Proving which isomer is lower

Example 1: the molecule C₃H₆FN (SMILES FCN1CC1) or the molecule C₃H₆FN (SMILES CN=C(C)F), in STO-3G

A. The molecule C₃H₆FN (SMILES FCN1CC1, with its heavy atoms numbered from the left). Its nuclei are fixed at these points, in Å:
F −0.677 −1.51 0
C2 0.623 −1.009 0
N 0.704 0.4 0
C4 −0.25 1.188 0.74
C5 −0.25 1.188 −0.74
H6 1.102 −1.408 0.902
H7 1.102 −1.408 −0.902
H8 0.17 2.028 1.275
H9 −1.057 0.676 1.25
H10 0.17 2.028 −1.275
H11 −1.057 0.676 −1.25
We keep 30 electrons in 26 localized RHF/STO-3G orbitals, and freeze 10 core electrons. They are 15 filled and 11 empty valence. Its Hartree–Fock energy is −267.42631 hartree.

B. The molecule C₃H₆FN (SMILES CN=C(C)F, with its heavy atoms numbered from the left). Its nuclei are fixed at these points, in Å:
C1 0.078 1.966 0
N −0.63 0.729 0
C3 −0.108 −0.401 0
C4 1.301 −0.9 0
F −0.981 −1.434 0
H6 −0.24 2.526 0.88
H7 −0.24 2.526 −0.88
H8 1.17 1.881 0
H9 2.013 −0.08 0
H10 1.458 −1.52 −0.881
H11 1.458 −1.52 0.881
We keep 30 electrons in 26 localized RHF/STO-3G orbitals, and freeze 10 core electrons. They are 15 filled and 11 empty valence. Its Hartree–Fock energy is −267.45287 hartree.

Each has a Hamiltonian H in its orbitals, defined by its integrals rounded to doubles. Let E(A) and E(B) be their lowest singlet energies, in this finite basis and not the continuum. They are in millihartree, each measured from its own Hartree–Fock energy as rounded above. Hartree–Fock means the solution that our iterations reach, which need not be the lowest. Bounds are proved, rounding errors included, and other numbers are only computed. The bounds on each energy are rounded outwards, and their sums and differences come from the printed numbers. A solve can stop short of its optimum, usually by under 0.1 millihartree, so two solves of the same program can differ slightly. We want the change in total energy from A to B, with the nuclei fixed. Hartree–Fock puts it at −26.56, so it is D = −26.56 + E(B) − E(A).

To gauge the correlation, we look at some of the strongest pair excitations, which move both electrons of a filled orbital i to an empty one a. Each couples to Hartree–Fock by K = (ia|ia) and lies Δ above it, so mixing in that one alone changes the energy by Δ/2 − √(Δ²/4 + K²).
A. Pair excitations: σ(F–C2) → σ*(F–C2) has K = 196 and Δ = 1992, which give −19.1; σ(N–C5) → σ*(N–C5) has K = 168 and Δ = 1806, which give −15.5.
B. Pair excitations: πz(N–C3) → πz*(N–C3) has K = 172 and Δ = 815, which give −34.8; σ(C3–F) → σ*(C3–F) has K = 189 and Δ = 2243, which give −15.8.

A lower bound L comes from a semidefinite program that writes H − L as a sum of squares, plus terms that vanish at this electron number and spin. The P, Q and G conditions supply the squares O†O in which O is a sum of terms a_p a_q (P), of terms a†_p a†_q (Q), or of terms a†_p a_q and a constant (G). The T2′ condition supplies (C + u)†(C + u) + (C + v)(C + v)†, whose three-body parts cancel. Here C is a sum of cubic terms a†_p a_q a_r, and u and v are sums of single annihilators. We use the doublet part of T2′, in which C has spin ½ and is a sum of terms E_pq a_r, where E_pq = a†_p↑ a_q↑ + a†_p↓ a_q↓. The dual program minimizes the energy over one- and two-electron density matrices that give the vanishing terms a zero mean and no allowed square a negative one. No real state need have these relaxed density matrices. A square's mean is a quadratic form in its coefficients, so each condition says that this form's matrix has no negative eigenvalue. To write it, we normal-order the terms with respect to Hartree–Fock, and count distinct products of spin-orbital operators as orthonormal.

Upper bounds come from selected-CI trial states. For each energy we try two or more choices of orbitals and starting point, suggested by a rough solve with T2′ in full, and keep the most promising.

Errors don't cancel when we bound each energy separately: a lower bound on D needs lower bounds on the energies that it adds and upper bounds on those that it subtracts. We first compute a series of bounds on each energy, from cheap to costly. To see which of them matter for D, we then start from the cheapest and bring in the others one at a time. Each step goes where the slack is, as judged from the bounds already in use. We estimate each energy as its trial state's plus the second-order perturbation correction, and a bound's slack as its distance from that estimate. If a lower bound passes the estimate, we measure the slack from that bound instead. Where a second-order correction has too many terms to sum, we estimate it from a random sample of them. Until the sign of D is proved, we aim to prove the sign of its present estimate. A lower bound is raised by allowing T2′ on more index triples pqr, with any u and v. Occupied means filled in Hartree–Fock. We give the lowest eigenvalue of that T2′ matrix at the previous lower bound's relaxed density matrices, in thousandths. A negative eigenvalue is a violation, and any above −0.05 is shown as 0.

We start with the smallest trial states, and the lower bounds from P, Q and G alone:
energy | determinants | in | upper bound | correction | estimate | lower bound
E(A) | 3,000 | localized orbitals | −257.34 | −21.07 | −278.41 | −391.45
E(B) | 998 | localized orbitals | −244.41 | −48.51 | −292.92 | −404.49
So D ≥ −26.56 − 404.49 + 257.34 = −173.71 and D ≤ −26.56 − 244.41 + 391.45 = 120.48, and we estimate D ≈ −41.07.

Step 1, aiming to prove D < 0. The slack that we can reduce is 113.04 below E(A) and 48.51 above E(B).
We take the next lower bound on E(A), which allows T2′ on the 10800 triples with at least two indices occupied, where the lowest eigenvalue is −34.3. Then E(A) ≥ −308.19, which gains 83.26.
So D ≤ −26.56 − 244.41 + 308.19 = 37.22.

Step 2, aiming to prove D < 0. The slack that we can reduce is 29.78 below E(A) and 48.51 above E(B).
We take the next trial state for E(B), of about 10,000 determinants. Then E(B) ≤ −285.14, which gains 40.73, and the correction of −11.46 makes the estimate −296.60.
So D ≤ −26.56 − 285.14 + 308.19 = −3.51.

That proves that B lies below A. We go on to narrow the interval.

Step 3. The slack that we can reduce is 29.78 below E(A), 21.07 above E(A), 107.89 below E(B) and 11.46 above E(B).
We take the next lower bound on E(B), which allows T2′ on the 10800 triples with at least two indices occupied, where the lowest eigenvalue is −33.5. Then E(B) ≥ −325.64, which gains 78.85.
So D ≥ −26.56 − 325.64 + 257.34 = −94.86.

Step 4. The slack that we can reduce is 29.78 below E(A), 21.07 above E(A), 29.04 below E(B) and 11.46 above E(B).
We take the next lower bound on E(A), which allows T2′ on the 14430 triples with q or r occupied, where the lowest eigenvalue is −6.3. Then E(A) ≥ −294.00, which gains 14.19.
So D ≤ −26.56 − 285.14 + 294.00 = −17.70.

Step 5. The slack that we can reduce is 15.59 below E(A), 21.07 above E(A), 29.04 below E(B) and 11.46 above E(B).
We take the next lower bound on E(B), which allows T2′ on the 14430 triples with q or r occupied, where the lowest eigenvalue is −7.3. Then E(B) ≥ −311.20, which gains 14.44.
So D ≥ −26.56 − 311.20 + 257.34 = −80.42.

Step 6. The slack that we can reduce is 15.59 below E(A), 21.07 above E(A), 14.60 below E(B) and 11.46 above E(B).
We take the next trial state for E(A), of about 30,000 determinants. Then E(A) ≤ −273.59, which gains 16.25, and the correction of −7.84 makes the estimate −281.43.
So D ≥ −26.56 − 311.20 + 273.59 = −64.17.

Step 7. The slack that we can reduce is 12.57 below E(A), 7.84 above E(A), 14.60 below E(B) and 11.46 above E(B).
We take the next lower bound on E(B), which allows T2′ on all 17576 triples, where the lowest eigenvalue is −3.0. Then E(B) ≥ −302.50, which gains 8.70.
So D ≥ −26.56 − 302.50 + 273.59 = −55.47.

Step 8. The slack that we can reduce is 12.57 below E(A), 7.84 above E(A) and 11.46 above E(B).
We take the next lower bound on E(A), which allows T2′ on all 17576 triples, where the lowest eigenvalue is −2.2. Then E(A) ≥ −285.30, which gains 8.70.
So D ≤ −26.56 − 285.14 + 285.30 = −26.40.

Step 9. The slack that we can reduce is 7.84 above E(A) and 11.46 above E(B).
We take the next trial state for E(B), of about 50,000 determinants. Then E(B) ≤ −292.46, which gains 7.32, and the correction of −6.11 makes the estimate −298.57.
So D ≤ −26.56 − 292.46 + 285.30 = −33.72.

Step 10. The slack that we can reduce is 7.84 above E(A) and 6.11 above E(B).
We take the next trial state for E(A), of about 300,000 determinants. Then E(A) ≤ −279.38, which gains 5.79, and the correction of −3.14 makes the estimate −282.52.
So D ≥ −26.56 − 302.50 + 279.38 = −49.68.

Step 11. The slack that we can reduce is 3.14 above E(A) and 6.11 above E(B).
We take the next trial state for E(B), of about 1 million determinants. Then E(B) ≤ −298.05, which gains 5.59, and the correction of −1.30 makes the estimate −299.35.
So D ≤ −26.56 − 298.05 + 285.30 = −39.31.

Step 12. The slack that we can reduce is 3.14 above E(A) and 1.30 above E(B).
We take the next trial state for E(A), of about 2.1 million determinants. Then E(A) ≤ −281.50, which gains 2.12, and the correction of −1.17 makes the estimate −282.67.
So D ≥ −26.56 − 302.50 + 281.50 = −47.56.

Step 13. The slack that we can reduce is 1.30 above E(B).
We take the next trial state for E(B), of about 2.4 million determinants. Then E(B) ≤ −298.72, which gains 0.67, and the correction of −0.88 makes the estimate −299.60.
So D ≤ −26.56 − 298.72 + 285.30 = −39.98.

In the end −47.56 ≤ D ≤ −39.98, which is about −29.8 to −25.1 kcal/mol. The estimated slack that remains is 5.53 in the lower bounds and 2.05 in the upper bounds.

Example 2: the anion C₃H₅N₂⁻ (SMILES C#C[N-]CN) or the anion C₃H₅N₂⁻ (SMILES [NH-]C1=NCC1), in STO-3G

The definitions and methods carry over from above, with every symbol now referring to this example.

A. The anion C₃H₅N₂⁻ (SMILES C#C[N-]CN, with its heavy atoms numbered from the left). Its nuclei are fixed at these points, in Å:
C1 0.009 −0.513 −2.152
C2 −0.001 0.232 −1.174
N3 −0.341 0.868 −0.094
C4 0.278 0.506 1.112
N5 −0.042 −0.863 1.64
H6 0.442 −0.69 −3.109
H7 1.4 0.526 1.096
H8 −0.047 1.209 1.902
H9 0.23 −1.509 0.899
H10 −1.059 −0.924 1.679
We keep 28 electrons in 25 localized RHF/STO-3G orbitals, and freeze 10 core electrons. They are 14 filled and 11 empty valence. Its Hartree–Fock energy is −222.30644 hartree.

B. The anion C₃H₅N₂⁻ (SMILES [NH-]C1=NCC1, with its heavy atoms numbered from the left). Its nuclei are fixed at these points, in Å:
N1 −0.149 −1.855 0
C2 0.04 −0.572 0
N3 1.092 0.257 0
C4 0.209 1.428 0
C5 −1.026 0.514 0
H6 0.756 −2.337 0
H7 0.308 2.076 0.891
H8 0.308 2.076 −0.891
H9 −1.658 0.573 −0.892
H10 −1.658 0.573 0.892
We keep 28 electrons in 25 localized RHF/STO-3G orbitals, and freeze 10 core electrons. They are 14 filled and 11 empty valence. Its Hartree–Fock energy is −222.38097 hartree.

Let E(A) and E(B) be their lowest singlet energies, in this finite basis and not the continuum. They are in millihartree, each measured from its own Hartree–Fock energy as rounded above. We want the change in total energy from A to B, with the nuclei fixed. Hartree–Fock puts it at −74.53, so it is D = −74.53 + E(B) − E(A).

A. Pair excitations: π(C1–C2) → π*(C1–C2) has K = 156 and Δ = 852, which give −27.7; σ(N5–H10) → σ*(N5–H10) has K = 172 and Δ = 1866, which give −15.7.
B. Pair excitations: π(N1–C2) → π*(N1–C2–N3) has K = 131 and Δ = 937, which give −18.0; σ(N1–H6) → σ*(N1–H6) has K = 171 and Δ = 1856, which give −15.6.

We start with the smallest trial states, and the lower bounds from P, Q and G alone:
energy | determinants | in | upper bound | correction | estimate | lower bound
E(A) | 2,000 | localized orbitals | −300.05 | −35.45 | −335.50 | −457.49
E(B) | 3,000 | localized orbitals | −291.28 | −30.11 | −321.39 | −456.31
So D ≥ −74.53 − 456.31 + 300.05 = −230.79 and D ≤ −74.53 − 291.28 + 457.49 = 91.68, and we estimate D ≈ −60.42.

Step 1, aiming to prove D < 0. The slack that we can reduce is 121.99 below E(A) and 30.11 above E(B).
We take the next lower bound on E(A), which allows T2′ on the 9212 triples with at least two indices occupied, where the lowest eigenvalue is −36.2. Then E(A) ≥ −380.32, which gains 77.17.
So D ≤ −74.53 − 291.28 + 380.32 = 14.51.

Step 2, aiming to prove D < 0. The slack that we can reduce is 44.82 below E(A) and 30.11 above E(B).
We take the next lower bound on E(A), which allows T2′ on the 12600 triples with q or r occupied, where the lowest eigenvalue is −10.0. Then E(A) ≥ −360.61, which gains 19.71.
So D ≤ −74.53 − 291.28 + 360.61 = −5.20.

That proves that B lies below A. We go on to narrow the interval.

Step 3. The slack that we can reduce is 25.11 below E(A), 35.45 above E(A), 134.92 below E(B) and 30.11 above E(B).
We take the next lower bound on E(B), which allows T2′ on the 9212 triples with at least two indices occupied, where the lowest eigenvalue is −38.2. Then E(B) ≥ −366.15, which gains 90.16.
So D ≥ −74.53 − 366.15 + 300.05 = −140.63.

Step 4. The slack that we can reduce is 25.11 below E(A), 35.45 above E(A), 44.76 below E(B) and 30.11 above E(B).
We take the next lower bound on E(B), which allows T2′ on the 12600 triples with q or r occupied, where the lowest eigenvalue is −10.9. Then E(B) ≥ −345.61, which gains 20.54.
So D ≥ −74.53 − 345.61 + 300.05 = −120.09.

Step 5. The slack that we can reduce is 25.11 below E(A), 35.45 above E(A), 24.22 below E(B) and 30.11 above E(B).
We take the next trial state for E(A), of about 20,000 determinants. Then E(A) ≤ −325.21, which gains 25.16, and the correction of −13.92 makes the estimate −339.13.
So D ≥ −74.53 − 345.61 + 325.21 = −94.93.

Step 6. The slack that we can reduce is 21.48 below E(A), 13.92 above E(A), 24.22 below E(B) and 30.11 above E(B).
We take the next trial state for E(B), of about 30,000 determinants. Then E(B) ≤ −313.00, which gains 21.72, and the correction of −11.48 makes the estimate −324.48.
So D ≤ −74.53 − 313.00 + 360.61 = −26.92.

Step 7. The slack that we can reduce is 21.48 below E(A), 13.92 above E(A), 21.13 below E(B) and 11.48 above E(B).
We take the next lower bound on E(A), which allows T2′ on all 15625 triples, where the lowest eigenvalue is −3.8. Then E(A) ≥ −347.46, which gains 13.15.
So D ≤ −74.53 − 313.00 + 347.46 = −40.07.

Step 8. The slack that we can reduce is 13.92 above E(A), 21.13 below E(B) and 11.48 above E(B).
We take the next lower bound on E(B), which allows T2′ on all 15625 triples, where the lowest eigenvalue is −5.0. Then E(B) ≥ −330.83, which gains 14.78.
So D ≥ −74.53 − 330.83 + 325.21 = −80.15.

Step 9. The slack that we can reduce is 13.92 above E(A) and 11.48 above E(B).
We take the next trial state for E(A), of about 400,000 determinants. Then E(A) ≤ −337.86, which gains 12.65, and the correction of −3.76 makes the estimate −341.62.
So D ≥ −74.53 − 330.83 + 337.86 = −67.50.

Step 10. The slack that we can reduce is 3.76 above E(A) and 11.48 above E(B).
We take the next trial state for E(B), of about 600,000 determinants. Then E(B) ≤ −322.98, which gains 9.98, and the correction of −3.29 makes the estimate −326.27.
So D ≤ −74.53 − 322.98 + 347.46 = −50.05.

Step 11. The slack that we can reduce is 3.76 above E(A) and 3.29 above E(B).
We take the next trial state for E(A), of about 2.4 million determinants. Then E(A) ≤ −340.85, which gains 2.99, and the correction of −1.70 makes the estimate −342.55.
So D ≥ −74.53 − 330.83 + 340.85 = −64.51.

Step 12. The slack that we can reduce is 3.29 above E(B).
We take the next trial state for E(B), of about 2.4 million determinants. Then E(B) ≤ −324.91, which gains 1.93, and the correction of −1.52 makes the estimate −326.43.
So D ≤ −74.53 − 324.91 + 347.46 = −51.98.

In the end −64.51 ≤ D ≤ −51.98, which is about −40.5 to −32.6 kcal/mol. The estimated slack that remains is 9.31 in the lower bounds and 3.22 in the upper bounds.

Example 3: azomethane or the molecule C₂H₆N₂ (SMILES CC=NN), in STO-3G

The definitions and methods carry over from above, with every symbol now referring to this example.

A. Azomethane (C₂H₆N₂, SMILES C/N=N/C, with its heavy atoms numbered from the left). Its nuclei are fixed at these points, in Å:
C1 −0.07 −1.783 0
N2 0.437 −0.444 0
N3 −0.437 0.444 0
C4 0.07 1.783 0
H5 0.331 −2.288 −0.88
H6 0.331 −2.288 0.88
H7 −1.164 −1.825 0
H8 −0.331 2.288 0.88
H9 −0.331 2.288 −0.88
H10 1.164 1.825 0
We keep 24 electrons in 22 localized RHF/STO-3G orbitals, and freeze 8 core electrons. They are 12 filled and 10 empty valence. Its Hartree–Fock energy is −185.71992 hartree.

B. The molecule C₂H₆N₂ (SMILES CC=NN, with its heavy atoms numbered from the left). Its nuclei are fixed at these points, in Å:
C1 0 −0.113 −1.847
C2 0.015 0.386 −0.446
N3 0.002 −0.422 0.525
N4 −0.085 0.024 1.796
H5 0.875 0.249 −2.386
H6 −0.003 −1.199 −1.849
H7 −0.886 0.251 −2.366
H8 0.028 1.475 −0.303
H9 0.149 1.003 1.963
H10 0.327 −0.623 2.452
We keep 24 electrons in 22 localized RHF/STO-3G orbitals, and freeze 8 core electrons. They are 12 filled and 10 empty valence. Its Hartree–Fock energy is −185.71187 hartree.

Let E(A) and E(B) be their lowest singlet energies, in this finite basis and not the continuum. They are in millihartree, each measured from its own Hartree–Fock energy as rounded above. We want the change in total energy from A to B, with the nuclei fixed. Hartree–Fock puts it at 8.05, so it is D = 8.05 + E(B) − E(A).

A. Pair excitations: π(N2–N3) → π*(N2–N3) has K = 196 and Δ = 732, which give −49.2; σ(C4–H10) → σ*(C4–H10) has K = 163 and Δ = 1759, which give −15.0.
B. Pair excitations: π(C2–N3) → π*(C2–N3) has K = 175 and Δ = 762, which give −38.3; σ(C1–H6) → σ*(C1–H6) has K = 163 and Δ = 1765, which give −14.9.

We start with the smallest trial states, and the lower bounds from P, Q and G alone:
energy | determinants | in | upper bound | correction | estimate | lower bound
E(A) | 3,000 | localized orbitals | −265.18 | −14.72 | −279.90 | −376.10
E(B) | 2,000 | localized orbitals | −249.83 | −19.00 | −268.83 | −367.24
So D ≥ 8.05 − 367.24 + 265.18 = −94.01 and D ≤ 8.05 − 249.83 + 376.10 = 134.32, and we estimate D ≈ 19.12.

Step 1, aiming to prove D > 0. The slack that we can reduce is 14.72 above E(A) and 98.41 below E(B).
We take the next lower bound on E(B), which allows T2′ on the 3168 triples with q and r occupied, where the lowest eigenvalue is −27.0. Then E(B) ≥ −319.17, which gains 48.07.
So D ≥ 8.05 − 319.17 + 265.18 = −45.94.

Step 2, aiming to prove D > 0. The slack that we can reduce is 14.72 above E(A) and 50.34 below E(B).
We take the next lower bound on E(B), which allows T2′ on the 9648 triples with at least one index occupied, where the lowest eigenvalue is −24.0. Then E(B) ≥ −275.51, which gains 43.66.
So D ≥ 8.05 − 275.51 + 265.18 = −2.28.

Step 3, aiming to prove D > 0. The slack that we can reduce is 14.72 above E(A) and 6.68 below E(B).
We take the next trial state for E(A), of about 30,000 determinants. Then E(A) ≤ −276.33, which gains 11.15, and the correction of −4.19 makes the estimate −280.52.
So D ≥ 8.05 − 275.51 + 276.33 = 8.87.

That proves that A lies below B. We go on to narrow the interval.

Step 4. The slack that we can reduce is 95.58 below E(A), 4.19 above E(A), 6.68 below E(B) and 19.00 above E(B).
We take the next lower bound on E(A), which allows T2′ on the 3168 triples with q and r occupied, where the lowest eigenvalue is −26.2. Then E(A) ≥ −329.27, which gains 46.83.
So D ≤ 8.05 − 249.83 + 329.27 = 87.49.

Step 5. The slack that we can reduce is 48.75 below E(A), 4.19 above E(A), 6.68 below E(B) and 19.00 above E(B).
We take the next lower bound on E(A), which allows T2′ on the 9648 triples with at least one index occupied, where the lowest eigenvalue is −27.9. Then E(A) ≥ −285.24, which gains 44.03.
So D ≤ 8.05 − 249.83 + 285.24 = 43.46.

Step 6. The slack that we can reduce is 4.72 below E(A), 4.19 above E(A), 6.68 below E(B) and 19.00 above E(B).
We take the next trial state for E(B), of about 40,000 determinants. Then E(B) ≤ −266.36, which gains 16.53, and the correction of −4.13 makes the estimate −270.49.
So D ≤ 8.05 − 266.36 + 285.24 = 26.93.

Step 7. The slack that we can reduce is 4.72 below E(A), 4.19 above E(A), 5.02 below E(B) and 4.13 above E(B).
We take the next lower bound on E(B), which allows T2′ on all 10648 triples, where the lowest eigenvalue is −1.7. Then E(B) ≥ −273.86, which gains 1.65.
So D ≥ 8.05 − 273.86 + 276.33 = 10.52.

Step 8. The slack that we can reduce is 4.72 below E(A), 4.19 above E(A) and 4.13 above E(B).
We take the next lower bound on E(A), which allows T2′ on all 10648 triples, where the lowest eigenvalue is −1.8. Then E(A) ≥ −283.74, which gains 1.50.
So D ≤ 8.05 − 266.36 + 283.74 = 25.43.

Step 9. The slack that we can reduce is 4.19 above E(A) and 4.13 above E(B).
We take the next trial state for E(A), of about 300,000 determinants. Then E(A) ≤ −279.87, which gains 3.54, and the correction of −1.27 makes the estimate −281.14.
So D ≥ 8.05 − 273.86 + 279.87 = 14.06.

Step 10. The slack that we can reduce is 1.27 above E(A) and 4.13 above E(B).
We take the next trial state for E(B), of about 200,000 determinants. Then E(B) ≤ −269.15, which gains 2.79, and the correction of −1.96 makes the estimate −271.11.
So D ≤ 8.05 − 269.15 + 283.74 = 22.64.

Step 11. The slack that we can reduce is 1.27 above E(A) and 1.96 above E(B).
We take the next trial state for E(B), of about 1 million determinants. Then E(B) ≤ −270.47, which gains 1.32, and the correction of −0.80 makes the estimate −271.27.
So D ≤ 8.05 − 270.47 + 283.74 = 21.32.

Step 12. The slack that we can reduce is 1.27 above E(A) and 0.80 above E(B).
We take the next trial state for E(A), of about 2.3 million determinants. Then E(A) ≤ −280.91, which gains 1.04, and the correction of −0.36 makes the estimate −281.27.
So D ≥ 8.05 − 273.86 + 280.91 = 15.10.

Step 13. The slack that we can reduce is 0.80 above E(B).
We take the next trial state for E(B), of about 2.2 million determinants. Then E(B) ≤ −270.81, which gains 0.34, and the correction of −0.42 makes the estimate −271.23.
So D ≤ 8.05 − 270.81 + 283.74 = 20.98.

In the end 15.10 ≤ D ≤ 20.98, which is about 9.5 to 13.2 kcal/mol. The estimated slack that remains is 5.10 in the lower bounds and 0.78 in the upper bounds.